Li₃Be¹²⁺ as an irregular cluster: a lower bound from the local energy of a combination of Slater functions

An electron moves around these fixed nuclei, with positions (x, y, z) in bohr:
  1: charge 4 at (−0.1, 0.21, 0.17)
  2: charge 3 at (0.85, 0, −0.19)
  3: charge 3 at (−0.62, −0.03, −0.27)
  4: charge 3 at (0.03, −0.46, 0.06)
E is the ground-state energy. In atomic units, without the constant repulsion between the nuclei, H = −∇²/2 + V, where V is the sum over the nuclei of −(charge)/(distance from the nucleus). Write Δ for ∇².
A variational calculation with many Gaussians gives E ≈ −20.23 (computed). The task is to prove a lower bound without a basis set.

Terms that are alike share a coefficient, and are written as sums:
  Σ is over all the nuclei
  Σ_A is over nucleus 1
  Σ_C is over nucleus 3
  Σ_D is over nucleus 4
  Σ_K is over the pair (1, 3), 0.72 apart
  Σ_L is over the pair (1, 4), 0.69 apart
  Σ_M is over the pair (3, 4), 0.85 apart
  Σ_N is over the pair (2, 4), 0.97 apart
  Σ_O is over the pair (1, 2), 1.0 apart
  Σ_T is over the triple (1, 3, 4)
  Σ_U is over the triple (1, 2, 4)
Inside a sum, a, b and d are the electron's distances from the first, second and third nucleus. So |∇a| = 1 and Δa = 2/a, and c = ∇a·∇b is the cosine of the angle between the directions to the two nuclei. Also r² = x² + y² + z².

For a positive function P, which may have cusps but no kink across a surface, the local energy of φ = P is
  W = Hφ/φ = V − ΔP/(2P).
For any state ψ, integration by parts gives ⟨ψ|H − W|ψ⟩ = ∫|∇ψ − ψ∇φ/φ|²/2 ≥ 0, so E ≥ inf W (Barta's inequality). If P is a linear combination of fixed functions, W ≥ a given bound is one linear constraint on the coefficients for each point, so the best bound comes from linear programs, and needs no integrals. Only a few constraints are active. Adding a multiple of f to P changes W at the rate ((V − W)f − Δf/2)/P. The sum of these rates, weighted by the active constraints' Lagrange multipliers, is the rate at which the best bound starts to change, so it gives the coefficient's sign. The exception is an f that outgrows P far away, as a negative coefficient would then make P negative. Limits are for ε → 0⁺. Where W diverges, the constraint is that its leading coefficient is not negative, and the rates are those of that coefficient. The rates use the printed coefficients. Multipliers and optimized values are only computed. The multipliers add up to 1, apart from those where W diverges, and negligible ones are left out. “Proved” means that P > 0 and W ≥ the bound were verified for all configurations by interval arithmetic on boxes, with 1/r as a coordinate far away, and with each pole bounded through its coefficient. Proved bounds are rounded down, and the gaps and their percentages come from the bounds and E as printed.

Far away, W tends to −k²/2 if P falls off as exp(−kr), so the bound can only approach E if k ≤ √(−2E) ≈ 6.36. Start with equal orbitals on all the nuclei, P = Σ(exp(−6a)). At a nucleus, W has a pole with coefficient 6/P minus the charge. For one nucleus of each kind:
  nucleus 1: P ≈ 1.031, coefficient 1.820
  nucleus 2: P ≈ 1.005, coefficient 2.970
  nucleus 3: P ≈ 1.020, coefficient 2.882
  nucleus 4: P ≈ 1.025, coefficient 2.854
No pole is negative, and E ≥ −30.1 is proved, which leaves a gap of 9.9 to the computed E. W is lowest at (−0.2, −0.09, −0.05), 0.39 from nucleus 1, which is constraint (1).

Each new term comes from a scan of simple ones, with exponents and constants sized from the variational calculation. Every candidate in turn is added, with all the coefficients roughly optimized, and is set aside if that fails or makes them very large. One of the rest is picked by how close its bound comes to the computed E, with a penalty for a long formula. The other candidates shown are sampled afterwards, favouring those that gain, but leaving out any that beat it or nearly tie. Pairs of the candidates shown are tried too, though some may be skipped. A pair is kept only if it looks clearly better than those tried that include the term picked and have no tiny coefficient. The search also tries dropping a term that it added earlier. These tries are reported only when they are adopted.

Round 1. About 190 candidates are tried for a term βf, including these:
  f = z² exp(−6√(0.3 + r²))/(0.3 + r²), Δf = (2/(0.3 + r²) − 42z²/((0.3 + r²)√(0.3 + r²)) − 14z²/(0.3 + r²)² + 36r²z²/(0.3 + r²)² + 30r²z²/((0.3 + r²)²√(0.3 + r²)) + 8r²z²/(0.3 + r²)³) exp(−6√(0.3 + r²)).
  f = Σ_N(exp(−3a − 3b)), Δf = Σ_N((−6/a − 6/b + 18 + 18c) exp(−3a − 3b)).
  f = Σ_N(exp(−3a − 6b)), Δf = Σ_N((−6/a − 12/b + 45 + 36c) exp(−3a − 6b)).
  f = Σ_C(a² exp(−6a)), Δf = Σ_C((6 − 36a + 36a²) exp(−6a)). It outgrows P far away, so β ≥ 0.
  f = Σ_K(b exp(−6a)), Δf = Σ_K((2/b − 12b/a + 36b − 12c) exp(−6a)). It outgrows P far away, so β ≥ 0.
  f = Σ_T((a + b + d) exp(−2a − 2b − 2d)). It outgrows P far away, so β ≥ 0.
With all the coefficients optimized again:
  f | rate at (1) | best β | bound
  z² exp(−6√(0.3 + r²))/(0.3 + r²) | −0.32 | −0.62 | −29.9
  Σ_N(exp(−3a − 3b)) | 0.038 | no gain (meaning under about 1% of what is left to gain)
  Σ_N(exp(−3a − 6b)) | −0.12 | −1.0 | −30.0
  Σ_C(a² exp(−6a)) | 0.60 | 17 | −28.3
  Σ_K(b exp(−6a)) | −1.6 | no gain
  Σ_T((a + b + d) exp(−2a − 2b − 2d)) | 5.2 | 5.3 | −24.5
Keep Σ_T((a + b + d) exp(−2a − 2b − 2d)), so that P = Σ(exp(−6a)) + β Σ_T((a + b + d) exp(−2a − 2b − 2d)).
With β = 5, E ≥ −24.6 is proved, which leaves a gap of 4.4.
At the optimum, the active constraints are:
  (1) (0.46, −0.03, −0.01), 0.43 from nucleus 2: multiplier 0.61
  (2) (−0.108, 0.083, 0.102), 0.14 from nucleus 1: multiplier 0.39

Round 2. About 190 candidates are tried for a term γf, including these:
  f = Σ_O(ab exp(−5a − 5b)), Δf = Σ_O((2a/b + 2b/a − 10a(2 + c) − 10b(2 + c) + 2c + 50ab(1 + c)) exp(−5a − 5b)).
  f = Σ_O(exp(−4.8a − 1.2b)), Δf = Σ_O((−9.6/a − 2.4/b + 1.44(17 + 8c)) exp(−4.8a − 1.2b)).
  f = Σ_N((a − b) exp(−6a)), Δf = Σ_N((2/a − 2/b − 24 + 12b/a + 36a − 36b + 12c) exp(−6a)).
  f = Σ_N((a − b)² exp(−3a − 3b)), Δf = Σ_N((4(a − b)/a − 6(a − b)²/a − 4(a − b)/b − 6(a − b)²/b + 4(1 − c) + 18(1 + c)(a − b)²) exp(−3a − 3b)).
With all the coefficients optimized again:
  f | rates at (1), (2) | weighted sum | best γ | bound
  Σ_O(ab exp(−5a − 5b)) | 0.10, −0.0061 | 0.059 | 4.8 | −24.3
  Σ_O(exp(−4.8a − 1.2b)) | 0.85, 1.1 | 0.95 | 6.0 | −23.4
  Σ_N((a − b) exp(−6a)) | 3.2, −0.020 | 1.9 | 0.16 | −24.3
  Σ_N((a − b)² exp(−3a − 3b)) | −0.53, −0.045 | −0.34 | −5.6 | −24.0
Keep Σ_O(exp(−4.8a − 1.2b)), so that P = Σ(exp(−6a)) + β Σ_T((a + b + d) exp(−2a − 2b − 2d)) + γ Σ_O(exp(−4.8a − 1.2b)).
With γ = 6 and β = 7, E ≥ −23.5 is proved, which leaves a gap of 3.3.
At the optimum, the active constraints are:
  (1) (−0.257, 0.123, 0.114), 0.19 from nucleus 1: multiplier 0.95
  (2) (0.54, −0.32, −0.08), 0.46 from nucleus 2: multiplier 0.05

Round 3. About 190 candidates are tried for a term δf, including these:
  f = Σ_O(exp(−6a − 3b)), Δf = Σ_O((−12/a − 6/b + 45 + 36c) exp(−6a − 3b)).
  f = Σ_N(exp(−1.2a − 4.8b)), Δf = Σ_N((−2.4/a − 9.6/b + 1.44(17 + 8c)) exp(−1.2a − 4.8b)).
  f = Σ_A(a exp(−10a)), Δf = Σ_A((2/a − 40 + 100a) exp(−10a)).
  f = Σ_A(a³ exp(−6a)), Δf = Σ_A((12a − 48a² + 36a³) exp(−6a)). It outgrows P far away, so δ ≥ 0.
  f = Σ_M(ab exp(−5a − 5b)), Δf = Σ_M((2a/b + 2b/a − 10a(2 + c) − 10b(2 + c) + 2c + 50ab(1 + c)) exp(−5a − 5b)).
  f = Σ_C(exp(−6a)/(1 + a)), Δf = Σ_C((−12/(a(1 + a)) + 36/(1 + a) − 2/(a(1 + a)²) + 12/(1 + a)² + 2/(1 + a)³) exp(−6a)).
  f = Σ_C(exp(−10a)), Δf = Σ_C((100 − 20/a) exp(−10a)).
With all the coefficients optimized again:
  f | rates at (1), (2) | weighted sum | best δ | bound
  Σ_O(exp(−6a − 3b)) | −0.067, −0.012 | −0.064 | −14 | −23.0
  Σ_N(exp(−1.2a − 4.8b)) | −0.12, 1.4 | −0.044 | no gain
  Σ_A(a exp(−10a)) | 0.32, −0.014 | 0.30 | 1.8 | −23.1
  Σ_A(a³ exp(−6a)) | −0.095, 0.084 | −0.086 | no gain
  Σ_M(ab exp(−5a − 5b)) | −0.0043, −0.0034 | −0.0043 | −77 | −23.1
  Σ_C(exp(−6a)/(1 + a)) | −0.31, −0.014 | −0.30 | −0.48 | −23.3
  Σ_C(exp(−10a)) | −0.11, −0.00080 | −0.10 | no gain
Keep Σ_O(exp(−6a − 3b)), so that P = Σ(exp(−6a)) + β Σ_T((a + b + d) exp(−2a − 2b − 2d)) + γ Σ_O(exp(−4.8a − 1.2b)) + δ Σ_O(exp(−6a − 3b)).
With δ = −14, γ = 13 and β = 10, E ≥ −23.1 is proved, which leaves a gap of 2.9.
At the optimum, the active constraints are:
  (1) (0.56, −0.24, −0.11), 0.38 from nucleus 2: multiplier 0.84
  (2) (0.04, −0.31, 0.08), 0.15 from nucleus 4: multiplier 0.16

Round 4. So far k = 6. Try other values in P = Σ(exp(−ka)) + β Σ_T((a + b + d) exp(−ka/3 − kb/3 − kd/3)) + γ Σ_O(exp(−0.8ka − 0.2kb)) + δ Σ_O(exp(−ka − 0.5kb)), with k/3 rounded up to two digits, optimizing the coefficients for each:
  k = 4.5: −25.39
  k = 5: −24.17
  k = 5.5: −23.01
  k = 5.9: −22.86
  k = 6: −22.98
  k = 6.3: −23.60
Keep k = 5.9, so that P = Σ(exp(−5.9a)) + β Σ_T((a + b + d) exp(−2a − 2b − 2d)) + γ Σ_O(exp(−4.72a − 1.18b)) + δ Σ_O(exp(−5.9a − 2.95b)).
With δ = −14, γ = 12 and β = 10, E ≥ −23 is proved, which leaves a gap of 2.8.
At the optimum, the active constraints are:
  (1) (0.55, −0.22, −0.1), 0.38 from nucleus 2: multiplier 0.72
  (2) (0.04, −0.29, 0.08), 0.17 from nucleus 4: multiplier 0.2
  (3) (−0.23, 0.14, 0.14), 0.15 from nucleus 1: multiplier 0.08

Round 5. About 190 candidates are tried for a term ηf, including these:
  f = Σ_K(exp(−5.9a)/(1 + b)), Δf = Σ_K((−11.8/(a(1 + b)) + 34.81/(1 + b) − 2/(b(1 + b)²) + 11.8c/(1 + b)² + 2/(1 + b)³) exp(−5.9a)).
  f = Σ_K(ab exp(−5a − 5b)), Δf = Σ_K((2a/b + 2b/a − 10a(2 + c) − 10b(2 + c) + 2c + 50ab(1 + c)) exp(−5a − 5b)).
  f = Σ_L(exp(−2.95a − 2.95b)/(a + b)), Δf = Σ_L((−5.9/(a(a + b)) − 5.9/(b(a + b)) + 17.405(1 + c)/(a + b) − 2/(a(a + b)²) − 2/(b(a + b)²) + 11.8(1 + c)/(a + b)² + 4(1 + c)/(a + b)³) exp(−2.95a − 2.95b)).
  f = Σ_D(a exp(−5.9a)), Δf = Σ_D((2/a − 23.6 + 34.81a) exp(−5.9a)). It outgrows P far away, so η ≥ 0.
  f = Σ_U(exp(−2a − 2b − 2d)).
With all the coefficients optimized again:
  f | rates at (1), (2), (3) | weighted sum | best η | bound
  Σ_K(exp(−5.9a)/(1 + b)) | −0.084, −0.28, 0.92 | −0.043 | no gain
  Σ_K(ab exp(−5a − 5b)) | −0.0017, −0.0051, −0.0076 | −0.0029 | −21 | −22.82
  Σ_L(exp(−2.95a − 2.95b)/(a + b)) | −0.23, 2.9, 0.044 | 0.42 | 0.53 | −22.76
  Σ_D(a exp(−5.9a)) | 0.099, 0.34, −0.091 | 0.13 | 1.2 | −22.76
  Σ_U(exp(−2a − 2b − 2d)) | 0.73, 0.20, −0.065 | 0.56 | 3.2 | −22.27
Keep Σ_U(exp(−2a − 2b − 2d)), so that P = Σ(exp(−5.9a)) + β Σ_T((a + b + d) exp(−2a − 2b − 2d)) + γ Σ_O(exp(−4.72a − 1.18b)) + δ Σ_O(exp(−5.9a − 2.95b)) + η Σ_U(exp(−2a − 2b − 2d)).
With η = 3, δ = −26, γ = 13 and β = 8.8, E ≥ −22.4 is proved, which leaves a gap of 2.2.
At the optimum, the active constraints are:
  (1) (−0.28, 0.08, 0.06), 0.25 from nucleus 1: multiplier 0.86
  (2) (0.54, 0.08, −0.08), 0.34 from nucleus 2: multiplier 0.09
  (3) (−0.03, −0.27, 0.08), 0.20 from nucleus 4: multiplier 0.05
  (4) (ε − 0.1, 0.21, 0.17), on nucleus 1: the coefficient of 1/ε in W, multiplier 1.5

Round 6. About 190 candidates are tried for a term ζf, including these:
  f = Σ_L(exp(−4.72a − 1.18b)), Δf = Σ_L((−9.44/a − 2.36/b + 1.3924(17 + 8c)) exp(−4.72a − 1.18b)).
  f = Σ_L(exp(−2.95a − 2.95b)), Δf = Σ_L((−5.9/a − 5.9/b + 17.405(1 + c)) exp(−2.95a − 2.95b)).
  f = Σ_M((a − b) exp(−5.9a)), Δf = Σ_M((2/a − 11.8(a − b)/a − 2/b + 11.8(c − 1) + 34.81(a − b)) exp(−5.9a)).
  f = Σ_K(exp(−4.72a − 1.18b)), Δf = Σ_K((−9.44/a − 2.36/b + 1.3924(17 + 8c)) exp(−4.72a − 1.18b)).
With all the coefficients optimized again:
  f | rates at (1), (2), (3), (4) | weighted sum | best ζ | bound
  Σ_L(exp(−4.72a − 1.18b)) | 0.16, −0.16, 0.053, 0.071 | 0.23 | 4.0 | −21.82
  Σ_L(exp(−2.95a − 2.95b)) | 0.051, −0.11, 1.0, −0.031 | 0.037 | no gain
  Σ_M((a − b) exp(−5.9a)) | 0.23, −0.0046, 0.030, −0.00039 | 0.20 | 0.52 | −22.16
  Σ_K(exp(−4.72a − 1.18b)) | 0.65, −0.13, −0.28, 0.068 | 0.64 | 2.6 | −21.64
Keep Σ_K(exp(−4.72a − 1.18b)), so that P = Σ(exp(−5.9a)) + β Σ_T((a + b + d) exp(−2a − 2b − 2d)) + γ Σ_O(exp(−4.72a − 1.18b)) + δ Σ_O(exp(−5.9a − 2.95b)) + η Σ_U(exp(−2a − 2b − 2d)) + ζ Σ_K(exp(−4.72a − 1.18b)).
With ζ = 2.6, η = 10, δ = −11, γ = 6 and β = 8, E ≥ −21.67 is proved, which leaves a gap of 1.4.

In all, P = Σ(exp(−5.9a)) + 8 Σ_T((a + b + d) exp(−2a − 2b − 2d)) + 6 Σ_O(exp(−4.72a − 1.18b)) − 11 Σ_O(exp(−5.9a − 2.95b)) + 10 Σ_U(exp(−2a − 2b − 2d)) + 2.6 Σ_K(exp(−4.72a − 1.18b))
gives E ≥ −21.67. The gap is 7.1% of the binding energy, −E.